⁹⁶Cd in the p1/2–g9/2 shell model with a Gaussian force

⁹⁶Cd is modelled as ten protons and ten neutrons outside an inert ⁷⁶Sr core, in the finite basis of the orbits 1p1/2 and 0g9/2 at ε = 0 and 0.9 MeV. They interact only through the force v exp(−r₁₂²/(0.6 b)²), for oscillator orbitals of length b, with v = −72, −48, 0 and 0 MeV in triplet-even, singlet-even, triplet-odd and singlet-odd states. Bound the ground-state energy E, the lowest of 338 levels.

Bounds are rounded outwards (lower ones down, upper ones up). Gaps come from the printed numbers.

Diagonal elements of the interaction V, in MeV:
p1/2–p1/2, J = 0, 1: −0.52, −1.00
p1/2–g9/2, J = 4, 5: −0.76, −0.47 (T = 0) and −0.01, −0.26 (T = 1)
g9/2–g9/2, J = 0…9: −1.23, −1.00, −0.38, −0.52, −0.20, −0.43, −0.13, −0.52, −0.09, −1.19
Between J = 0 pairs in p1/2, g9/2, V ≈ [−0.52, −0.41; −0.41, −1.23].

Average over all determinants of protons (p1/2)² (g9/2)⁸, neutrons (p1/2)² (g9/2)⁸. Pair counts times means of the unrounded V, isospin 0 then 1, are 3·(−1.0035) + 3·(−0.5203) for p1/2–p1/2, 16·(−0.6046) + 48·(−0.1428) for p1/2–g9/2 and 35.2·(−0.7600) + 84.8·(−0.1793) for g9/2–g9/2. With Σε = 14.4, this centroid gives E ≤ −48.65.

H is the sum over 190 pairs of V + (ε₁ + ε₂)/19, whose lowest eigenvalues, with their (J, T), are at least −1.340 (0⁺, 1), −1.288 (1⁺, 0), −1.095 (9⁺, 0), −0.717 (4⁻, 0), −0.627 (1⁺, 0), −0.428 (3⁺, 0), −0.427 (5⁻, 0), −0.427 (7⁺, 0) and −0.335 (5⁺, 0). So E ≥ 190·(−1.340) ≥ −254.60. By Yang's bound one pair state holds at most 20·6/(2·24) = 5/2 pairs, so filling the multiplets gives E ≥ (15/2)·(−1.340) + (15/2)·(−1.288) + (95/2)·(−1.095) + (45/2)·(−0.717) + (15/2)·(−0.627) + (35/2)·(−0.428) + (55/2)·(−0.427) + (75/2)·(−0.427) + 15·(−0.335) ≥ −132.83.

Minimizing ⟨H⟩ over two-body density matrices that obey necessary conditions gives a lower bound. Coupled to good angular momentum, the matrix has 18 entries. D, Q and G require ⟨O†O⟩ ≥ 0 for O = aa, a†a† and a†a, and T1 and T2 require ⟨O†O + OO†⟩ ≥ 0 for a†a†a† and a†a†a, in blocks labelled by the rank, parity and isospin of O. Where a row's optimum clearly violates a block not yet imposed, one is named.
conditions | blocks, largest size | E ≥ | gap | violated eigenvalue | time
D | 14, 2 | −254.45 | 5989% | G(1⁺, 0): −18 | 10 ms
DQ | 28, 2 | −54.46 | 72% | G(1⁺, 0): −0.37 | 20 ms
DG | 38, 2 | −53.60 | 46% | Q(6⁺, 1): −0.12 | 30 ms
DQG | 52, 2 | −52.73 | 21% | T2(11/2⁺, 1/2): −0.059 | 40 ms
+T1 | 93, 5 | −52.73 | 21% | T2(11/2⁺, 1/2): −0.059 | 90 ms
+T2 | 140, 16 | −52.19 | 4.7% | – | 0.2 s
From above, Hartree–Fock (0.2 s) gives −50.93 and diagonalization in the better parity sector (194 states, 0.1 s) gives −52.03. So −52.19 ≤ E ≤ −52.03 MeV, with the lower bound from the +T2 row, whose own certificate isn't printed. Gaps to that upper bound are shares of 3.38 MeV, the trial state's gain below the centroid.

In the trial state, the DQG certificate's squares make up its gap of 0.70 MeV (G 65%, Q 35%). Of its 24 G blocks, these matter most. Listed, from unrounded values, are the lowest eigenvalue at the DQ optimum, the MeV lost if the block is dropped, its squares' value in the trial state, and the main transitions in its leading square.
block | eigenvalue | loss | value | transitions
(0⁺, 1) | 0.17 | 0.80 | 0.01 | 84% g9/2→g9/2, 16% p1/2→p1/2
(5⁻, 0) | −0.25 | 0.23 | 0.03 | 83% g9/2→p1/2, 17% p1/2→g9/2
(1⁺, 1) | 0.00 | 0.10 | 0.15 | 89% g9/2→g9/2, 11% p1/2→p1/2
(3⁺, 0) | −0.37 | 0.091 | 0.04 | 100% g9/2→g9/2
(5⁺, 0) | −0.37 | 0.088 | 0.19 | 100% g9/2→g9/2

The orbits' occupations (uncertified), and the number of pairs in the fullest J = 0 isotriplet, with I the total spin:
optimum | p1/2 | g9/2 | pairs | ⟨I²⟩
DQ | 3.65 | 16.35 | 7.96 | −181.4
DQG | 3.84 | 16.16 | 4.00 | 11.0
+T1 | 3.84 | 16.16 | 4.00 | 11.0
+T2 | 3.91 | 16.09 | 3.64 | 2.2
Hartree–Fock | 4.00 | 16.00 | 3.00 | 18.0
diagonalization | 3.92 | 16.08 | 3.66 | 0

The lowest level of each of these spins, with the same H, has these two lower bounds and upper bound:
I | DQG | +T2 | E ≤
0 | −52.62 | −52.15 | −52.03
2 | −52.68 | −52.18 | −51.45
4 | −52.68 | −52.11 | −50.98
6 | −52.58 | −51.98 | −50.61
8 | −52.43 | −51.78 | −50.47
10 | −52.22 | −51.53 | −49.73
These figures can't order I = 2 or 4 against I = 0. Above the I = 0 level, I = 6 lies at 0.05 to 1.54, I = 8 lies at 0.25 to 1.68 and I = 10 lies at 0.50 to 2.42 MeV.